A one-dimensional complex ABC with contact forces

The real line holds one particle A of mass 9 and charge −1, one particle B of mass 3 and charge −1 and one particle C of mass 1 and charge 6. H = Σpᵢ²/2mᵢ + Σgᵢⱼδ(xᵢ − xⱼ) over three pairs (ħ = 1), with the charges' products g(AB) = 1, g(AC) = −6 and g(BC) = −6. Is ABC stable, and where is the bottom E of its spectrum?

Decimal bounds, including those on the margin of stability, are rounded outwards (lower ones down, upper ones up). Percentages come from the printed bounds.

A pair of reduced mass μ has the cusp exp(−κ|x|), with κ = −μg: κ(AB) = −1 × 9/4 = −9/4, κ(AC) = 6 × 9/10 = 27/5 and κ(BC) = 6 × 3/4 = 9/2. So AC is bound at −½ × 27/5 × 6 = −81/5 and BC is bound at −½ × 9/2 × 6 = −27/2.

Hall–Post: the internal kinetic energy is the sum of the pairs' relative ones with weights (mᵢ + mⱼ)/13, and each weight divides that pair's energy. Dropping the AB repulsion leaves E ≥ −(81/5)/(10/13) − (27/2)/(4/13) = −12987/200 = −64.9350.

Barta: E is at least the least Hψ/ψ of any positive ψ. The product ψ of the three cusps cancels every δ, and decays in each gap at the rate a = Σκ of the pairs spanning it. With vᵢ = −∂ᵢ ln ψ/mᵢ, the three orderings up to reflection have
ordering | a | v | Hψ/ψ = −Σ½mv² | probability
ABC | 63/20, 99/10 | −7/20, −9/4, 99/10 | −441/800 − 243/32 − 9801/200 = −1143/20 | 5/34
ACB | 63/20, 9/4 | −7/20, 9/10, 3/4 | −441/800 − 81/200 − 27/32 = −9/5 | 11/17
BAC | 9/4, 99/10 | −3/4, −17/20, 99/10 | −27/32 − 2601/800 − 9801/200 = −531/10 | 7/34
The least value, in ABC, proves E ≥ −1143/20 = −57.1500. The probabilities go as 1/Πa, and averaging gives E ≤ −13941/680 ≤ −20.5014.

The v need not be a gradient. Squaring ∂ᵢ + mᵢvᵢ proves E ≥ −max Σ½mv² whenever the separation speeds of two neighbours, before and after their exchange, add up to at least −2g: −2 for AB, 12 for AC and 12 for BC. The optimum rounds to this, with v reversed and negated in mirror images.
ordering | v | Σ½mv²
ABC | −0.19, −1.99, 7.68 | 35.5938
ACB | −1.51, 1.66, 3.99 | 35.5184
BAC | −0.53, −0.73, 8.1 | 35.6244
In BAC, for instance, BA has −0.2 − 1.8 = −2 with ABC and AC has 8.83 + 3.17 = 12 with BCA. Hence E ≥ −35.6244.

For an upper bound, let the rate in a gap depend freely on the two groups that it separates: a = 7.2 for A–BC, 6 for B–AC and 8.7 for C–AB.
ordering | probability, rounded to sum to 1 | v | Σ½mv² | contacts Σga
ABC | 0.2740 | −0.8, −0.5, 8.7 | 41.10 | 7.2 − 52.2 = −45
ACB | 0.3972 | −0.8, 1.2, 2 | 9.600 | −43.2 − 36 = −79.2
BAC | 0.3288 | −2, −0.3, 8.7 | 44.25 | 6 − 52.2 = −46.2
The unrounded entries give E ≤ −29.3589, and sums of 3, 8 and 24 such functions give −30.3082, −30.7366 and −30.8498 (0.70 s).

Against E ≤ −30.8498, relative gaps are 110% for Hall–Post, 85% for Barta and 15% for the unrounded v, whose bound is −35.5881 (8 ms). Dropping the AB repulsion lowers that to −37.786. Uncertified, the optimum's multipliers (and the trial state) give probability 0.397 (0.356) to BAC, 0.236 (0.354) to ACB and 0.367 (0.290) to ABC, while ⟨δ⟩ is 1.25 (3.43) for AB, 6.43 (5.87) for AC and 5.64 (4.98) for BC.

Thresholds are −81/5 for B + AC, −27/2 for A + BC and 0 for C + AB. So ABC is stable, by at least 14.6498 and at most 19.3881, against B + AC.